Density-matrix bounds for trans-diazene (HNNH) as the N1–H1 bond stretches, (6e, 6o)

The model geometry is planar C2h, with these bond lengths in Å: N1–N2 1.23; N1–H1, N2–H2 1.04. Angle: H1–N1–N2 107°. Dihedral: H1–N1–N2–H2 180°. From there N1–H1 is set to r = 0.9, 1.04, 1.2, 1.5, 1.8, 2.1 and 2.6 Å, the pieces moving rigidly. At each point H is the Coulomb Hamiltonian of 6 electrons in the 6 natural orbitals of a ¹A′ CASSCF/cc-pVDZ solution, with 5 inner orbitals (5 a′) kept full. This finite model is defined by its integrals in double precision, and its lower bounds say nothing about the continuum.

Orbitals at 1.04 Å (Cs labels; main atomic weights):
1 (a′): mixed; N 2p 58%, H 1s 30%
2 (a′): mixed; N 2p 52%, H 1s 44%
3 (a″): π(N1–N2); N 2p 99%
4 (a″): π*(N1–N2); N 2p 100%
5 (a′): σ*(N–H); H 1s 50%, N 2p 37%
6 (a′): σ*(N–H); H 1s 65%, N 2p 20%

E(r) is H's lowest singlet eigenvalue, in millihartree (mEh) from −110.006 hartree. The correlation energy will mean its depth below the restricted Hartree–Fock solution of H that is reached from Φ, the closed-shell determinant of these orbitals with most weight in that state. How do the lower bounds hold up along this path, and do MP2 or coupled cluster fall below them?

Energy bounds are rounded outwards (lower ones down, upper ones up), and MP2, CCSD and CCSD(T) energies towards E. The bounds' gaps, and the percentages that follow, come from the printed numbers.

⟨H⟩ is linear in the one- and two-electron density matrices (the moments), so its minimum under conditions that every state obeys is a lower bound, here certified in interval arithmetic. The minimizing moments are called the optimum. With annihilators a, occupations n = a†a and their total N, ⟨B†B⟩ ≥ 0 for any linear combination B of monomials aa (D), a†a† (Q) or a†a (G). For aaa (T1) or a†aa (T2), the three-electron terms cancel in ⟨B†B + BB†⟩ ≥ 0. The moments are spin-invariant, and obey the sum rules ⟨X(N − 6)⟩ = ⟨XS_z⟩ = 0 for X = 1 or a†a.

Full CI gives the trial state Ψ (¹A′), which is numerically exact, so the gaps below are the lower bounds' own slack.
r | natural occupations | weight of Φ | correlation energy | E ≤
0.9 Å | 1.99 1.98 1.90 0.10 0.02 0.01 | 0.93 | 84.8 | −69.595
1.04 Å | 1.98 1.97 1.91 0.10 0.02 0.02 | 0.93 | 90.1 | −89.616
1.2 Å | 1.98 1.96 1.90 0.10 0.04 0.02 | 0.92 | 97.6 | −79.143
1.5 Å | 1.98 1.90 1.88 0.12 0.10 0.02 | 0.88 | 117 | −40.113
1.8 Å | 1.97 1.90 1.73 0.27 0.10 0.02 | 0.81 | 145 | −11.947
2.1 Å | 1.97 1.90 1.54 0.46 0.10 0.02 | 0.72 | 177 | 2.543
2.6 Å | 1.97 1.90 1.28 0.72 0.10 0.02 | 0.60 | 227 | 11.138

Lower bounds, with each gap as a share of the correlation energy:
r | DQ | DQG | DQG+T1 | DQG+T1+T2
0.9 Å | −189.6 (142%) | −74.50 (5.8%) | −70.446 (1.0%) | −69.700 (0.12%)
1.04 Å | −235.3 (162%) | −95.51 (6.5%) | −90.673 (1.2%) | −89.764 (0.16%)
1.2 Å | −273.2 (199%) | −86.36 (7.4%) | −80.523 (1.4%) | −79.359 (0.22%)
1.5 Å | −334 (251%) | −49.72 (8.2%) | −42.24 (1.8%) | −40.496 (0.33%)
1.8 Å | −345 (230%) | −23.31 (7.8%) | −14.75 (1.9%) | −12.498 (0.38%)
2.1 Å | −339 (193%) | −9.86 (7.0%) | −0.60 (1.8%) | 1.918 (0.35%)
2.6 Å | −325 (148%) | −1.71 (5.7%) | 8.12 (1.3%) | 10.508 (0.28%)
mean seconds | 0.04 | 0.07 | 0.1 | 0.6

Next is the DQG optimum, uncertified. An eigenvalue is the least value of a condition's mean square over B with coefficients of norm 1 (– if above −10⁻⁵).
r | DQG gap | largest difference from Ψ's occupations | T1 eigenvalue | T2 eigenvalue | gap closed by T1
0.9 Å | 4.905 | 0.0045 | −0.0039 | −0.0062 | 83%
1.04 Å | 5.894 | 0.0055 | −0.0052 | −0.0079 | 82%
1.2 Å | 7.217 | 0.0065 | −0.0068 | −0.010 | 81%
1.5 Å | 9.607 | 0.0084 | −0.011 | −0.015 | 78%
1.8 Å | 11.363 | 0.011 | −0.014 | −0.021 | 75%
2.1 Å | 12.403 | 0.013 | −0.016 | −0.025 | 75%
2.6 Å | 12.848 | 0.013 | −0.018 | −0.028 | 77%

At 1.04 Å, Ψ has the leading weights |222000⟩ 0.930, |220200⟩ 0.044, |112011⟩ 0.0096 (digits are occupations of that point's natural orbitals, in order). The DQG optimum violates T1, for example on orbitals 1 [mixed], 3 [π(N1–N2)] and 4 [π*(N1–N2)]. Take B₁ = a₄↓a₃↑a₁↑ and B₂ = a₄↑a₃↑a₁↓ (braces are anticommutators).
rounded mean of | Ψ | DQG
{B₁†, B₁} = n₁↑n₃↑n₄↓ + (1−n₁↑)(1−n₃↑)(1−n₄↓) = 1 − n₁↑ − n₃↑ − n₄↓ + n₁↑n₃↑ + n₁↑n₄↓ + n₃↑n₄↓ | 0.0014 | −0.0003
{B₂†, B₂} = n₁↓n₃↑n₄↑ + (1−n₁↓)(1−n₃↑)(1−n₄↑) | 0.0009 | −0.0005
{B₁†, B₂} = [n₃↑ + (1−n₃↑)]a†₁↑a†₄↓a₄↑a₁↓ = a†₁↑a†₄↓a₄↑a₁↓ | 0.0006 | 0.0021
The last column's −0.0005 for B₂ is already impossible, and the cross term makes it worse. For B = B₁ − B₂, ⟨B†B + BB†⟩ = −0.0003 − 0.0005 − 2×0.0021 = −0.0050, against 0.0011 in Ψ. Alone, this 2×2 block gives E ≥ −95.42, closing 1.5% of the gap.

That optimum also violates T2, for example on orbitals 3 [π(N1–N2)], 4 [π*(N1–N2)] and 5 [σ*(N–H)]. Take B₁ = a†₅↓a₄↑a₃↓ and B₂ = a†₅↑a₄↑a₃↑.
rounded mean of | Ψ | DQG
{B₁†, B₁} = n₃↓n₄↑(1−n₅↓) + (1−n₃↓)(1−n₄↑)n₅↓ = n₅↓ + n₃↓n₄↑ − n₃↓n₅↓ − n₄↑n₅↓ | 0.0016 | 0.0002
{B₂†, B₂} = n₃↑n₄↑(1−n₅↑) + (1−n₃↑)(1−n₄↑)n₅↑ | 0.0011 | −0.0002
{B₁†, B₂} = −[n₄↑ + (1−n₄↑)]a†₃↓a†₅↑a₅↓a₃↑ = −a†₃↓a†₅↑a₅↓a₃↑ | −0.0006 | −0.0022
The last column's −0.0002 for B₂ is already impossible, and the cross term makes it worse. For B = B₁ + B₂, ⟨B†B + BB†⟩ = 0.0002 − 0.0002 − 2×0.0022 = −0.0044, against 0.0015 in Ψ. Alone, this 2×2 block gives E ≥ −95.46, closing 0.8% of the gap.

At 2.6 Å, where the DQG gap is largest in mEh, Ψ has the leading weights |222000⟩ 0.598, |220200⟩ 0.334, |202020⟩ 0.027. The DQG optimum violates T2, for example on orbitals 2 [π(N1–N2)], 3 [σ(N1–H1)], 4 [σ*(N1–H1)] and 5 [π*(N1–N2)]. Take B₁ = a†₅↓a₄↓a₄↑ and B₂ = a†₂↑a₄↑a₃↑.
rounded mean of | Ψ | DQG
{B₁†, B₁} = n₄↑n₄↓(1−n₅↓) + (1−n₄↑)(1−n₄↓)n₅↓ = n₅↓ + n₄↑n₄↓ − n₄↑n₅↓ − n₄↓n₅↓ | 0.367 | 0.369
{B₂†, B₂} = (1−n₂↑)n₃↑n₄↑ + n₂↑(1−n₃↑)(1−n₄↑) | 0.006 | 0.000
{B₁†, B₂} = −[n₄↑ + (1−n₄↑)]a†₂↑a†₄↓a₅↓a₃↑ = −a†₂↑a†₄↓a₅↓a₃↑ | −0.031 | −0.052
In the last column B₂ has a mean square of about zero, which by Cauchy–Schwarz leaves no room for such a cross term. For B = B₁ + 5B₂, ⟨B†B + BB†⟩ = 0.369 + 25×0.000 − 10×0.052 = −0.151, against 0.207 in Ψ. Alone, this 2×2 block gives E ≥ −1.37, closing 2.6% of the gap.

That optimum also violates T1, for example on orbitals 2 [π(N1–N2)], 3 [σ(N1–H1)], 4 [σ*(N1–H1)] and 5 [π*(N1–N2)]. Take B₁ = a₅↓a₅↑a₃↑ and B₂ = a₅↑a₄↓a₂↑.
rounded mean of | Ψ | DQG
{B₁†, B₁} = n₃↑n₅↑n₅↓ + (1−n₃↑)(1−n₅↑)(1−n₅↓) = 1 − n₃↑ − n₅↑ − n₅↓ + n₃↑n₅↑ + n₃↑n₅↓ + n₅↑n₅↓ | 0.366 | 0.361
{B₂†, B₂} = n₂↑n₄↓n₅↑ + (1−n₂↑)(1−n₄↓)(1−n₅↑) | 0.004 | 0.001
{B₁†, B₂} = −[n₅↑ + (1−n₅↑)]a†₃↑a†₅↓a₄↓a₂↑ = −a†₃↑a†₅↓a₄↓a₂↑ | −0.031 | −0.052
In the last column the cross term's size exceeds the Cauchy–Schwarz limit √(0.361×0.001) = 0.019. For B = B₁ + 5B₂, ⟨B†B + BB†⟩ = 0.361 + 25×0.001 − 10×0.052 = −0.134, against 0.156 in Ψ. Alone, this 2×2 block gives E ≥ −1.49, closing 1.7% of the gap.

MP2, CCSD (iterated from the CISD amplitudes) and CCSD(T) are floating-point values for the same H, on the restricted Hartree–Fock solution that Φ relaxes to. A value below a lower bound is marked with the first rung that shows it. Unmarked values lie above E.
r | HOMO–LUMO gap (hartree) | MP2 | CCSD | CCSD(T)
0.9 Å | 0.73 | −41.3 | −69.38 | −69.474
1.04 Å | 0.73 | −59.4 | −89.37 | −89.474
1.2 Å | 0.74 | −45.9 | −78.82 | −78.961
1.5 Å | 0.64 | 2.7 | −39.43 | −39.82
1.8 Å | 0.47 | 45.3 | −10.44 | −11.60
2.1 Å | 0.36 | 75.3 | 5.0 | 2.615
2.6 Å | 0.25 | 99.7 | 14.8 | 9.84 < DQG+T1+T2
CCSD(T) is below this H's exact energy at 2.6 Å, by at least 10.508 − 9.84 = 0.668 mEh (0.29% of the correlation energy).

One point's lower bound and another's upper bound enclose E(2.6 Å) − E(1.04 Å), which the trial energies put at 100.754.
conditions | at least | at most | width over that
DQG | −1.71 − (−89.616) = 87.906 | 11.138 − (−95.51) = 106.648 | 19%
DQG+T1 | 8.12 − (−89.616) = 97.736 | 11.138 − (−90.673) = 101.811 | 4.0%
DQG+T1+T2 | 10.508 − (−89.616) = 100.124 | 11.138 − (−89.764) = 100.902 | 0.77%
DQG proves that 1.04 Å is the lowest of these points in this orbital space, whereas DQ cannot rule out 0.9 Å, 1.2 Å, 1.5 Å, 1.8 Å, 2.1 Å or 2.6 Å.